Entropy of a five-state model with exclusions on the square lattice

Each site of the infinite square lattice is in one of the states a, b, c, d, e. Nearest neighbours may not form the pairs ce, dd or de, in either order. All allowed configurations have weight 1. Bound κ = lim Z^(1/N), where Z sums these weights on a rectangle of N sites with free boundaries. The entropy per site is ln κ.

Bounds are rounded outwards (lower ones down, upper ones up), and the gaps between them come from the printed numbers.

Let λₙ and μₙ be the growth factors of Z per row on an open strip and on a cylinder, with rows of n sites. Building Z column by column instead uses a matrix S that is symmetric, because the weights are mirror symmetric. Rayleigh's principle for S, with half of a strip as trial vector, gives κ^(n−m) ≥ λₙ/λₘ for odd m < n, and tr Sⁿ gives κⁿ ≤ μₙ for even n (Calkin–Wilf).

Each growth factor is the top eigenvalue of a transfer matrix T. Rows equivalent under spatial symmetry or exchanging a with b form one class, as do those joined by a slash, which continue alike. Entry (i, j) sums the weights of all rows of class j that can follow one of class i. Rows that are forbidden, or that nothing can follow, are left out.

Strip of 1, on a, c, d, e: T = [2 1 1 1; 2 1 1 0; 2 1 0 0; 2 0 0 1] has the characteristic factor x³ − 5x² + 3x + 2, so λ₁ ≈ 4.1642.
Strip of 2, on aa/ab, ac, ad, ae, cc, cd, ee: T = [4 4 4 4 1 2 1; 4 4 4 2 1 2 0; 4 4 2 2 1 1 0; 4 2 2 4 0 0 1; 4 4 4 0 1 2 0; 4 4 2 0 1 1 0; 4 0 0 4 0 0 1] maps (58, 52, 44, 38, 47, 39, 26) to (919, 817, 690, 602, 741, 614, 410), so 690/44 ≤ λ₂ ≤ 919/58. Numerically, λ₂ ≈ 15.771. Closing it changes nothing, so μ₂ = λ₂.
Cylinder of 3, on aaa/aab, aac/abc, aad/abd, aae/abe, acc, acd, aee, ccc, ccd, eee: T = [8 12 12 12 6 12 6 1 3 1; 8 12 12 8 6 12 2 1 3 0; 8 12 8 8 6 8 2 1 2 0; 8 8 8 12 2 4 6 0 0 1; 8 12 12 4 6 12 0 1 3 0; 8 12 8 4 6 8 0 1 2 0; 8 4 4 12 0 0 6 0 0 1; 8 12 12 0 6 12 0 1 3 0; 8 12 8 0 6 8 0 1 2 0; 8 0 0 12 0 0 6 0 0 1] maps (59, 54, 47, 39, 50, 43, 27, 47, 40, 20) to (3317, 3033, 2633, 2202, 2823, 2423, 1526, 2667, 2267, 1122), so 2633/47 ≤ μ₃ ≤ 2667/47. Numerically, μ₃ ≈ 56.274.

Each eigenvalue lies between a Rayleigh quotient and the largest ratio (Tv)ᵢ/vᵢ of a positive vector (Collatz–Wielandt), and what follows uses those enclosures unrounded, or the exact values. The table takes the best m, and gives the least gap so far in ln κ over the entropy, Δ ≈ 1.34 per site. The time at n = 5 includes finding μ₅.
n | m | κ ≥ | κ ≤ | gap/Δ | time
2 | 1 | 3.7871 | 3.9713 | 3.5% | <0.01 s
3 | 1 | 3.8092 | – | 3.1% | <0.01 s
4 | 3 | 3.8299 | 3.8347 | 0.093% | 0.02 s
5 | 3 | 3.8305 | – | 0.082% | 0.09 s
6 | 5 | 3.83114 | 3.83137 | 0.0045% | 0.6 s
7 | 5 | 3.83117 | – | 0.0039% | 0.7 s
8 | 7 | 3.8312174 | 3.8312308 | 0.00026% | 16 s

Parity matters here: λ₃/λ₂ = 3.83152 exceeds κ. The trial vector may also weight the states a, b, c, d, e along each side of the strip: (11, 11, 10, 9, 7) lifts √(λ₃/λ₁) from 3.80928 to 3.83077, and (9, 6, 7, 6, 5) lifts λ₄/λ₃ from 3.8299973 to 3.8312231.

Altogether 3.8312231 ≤ κ ≤ 3.8312308, so 1.3431840 ≤ ln κ ≤ 1.3431862. With activities exp(∓0.005) for state c, μ₈ gives κ ≤ 3.8270013 and κ ≤ 3.8354895. By convexity, with κ ≥ 3.8312231, its share ρ of the sites obeys 0.2205 ≤ ρ ≤ 0.2226.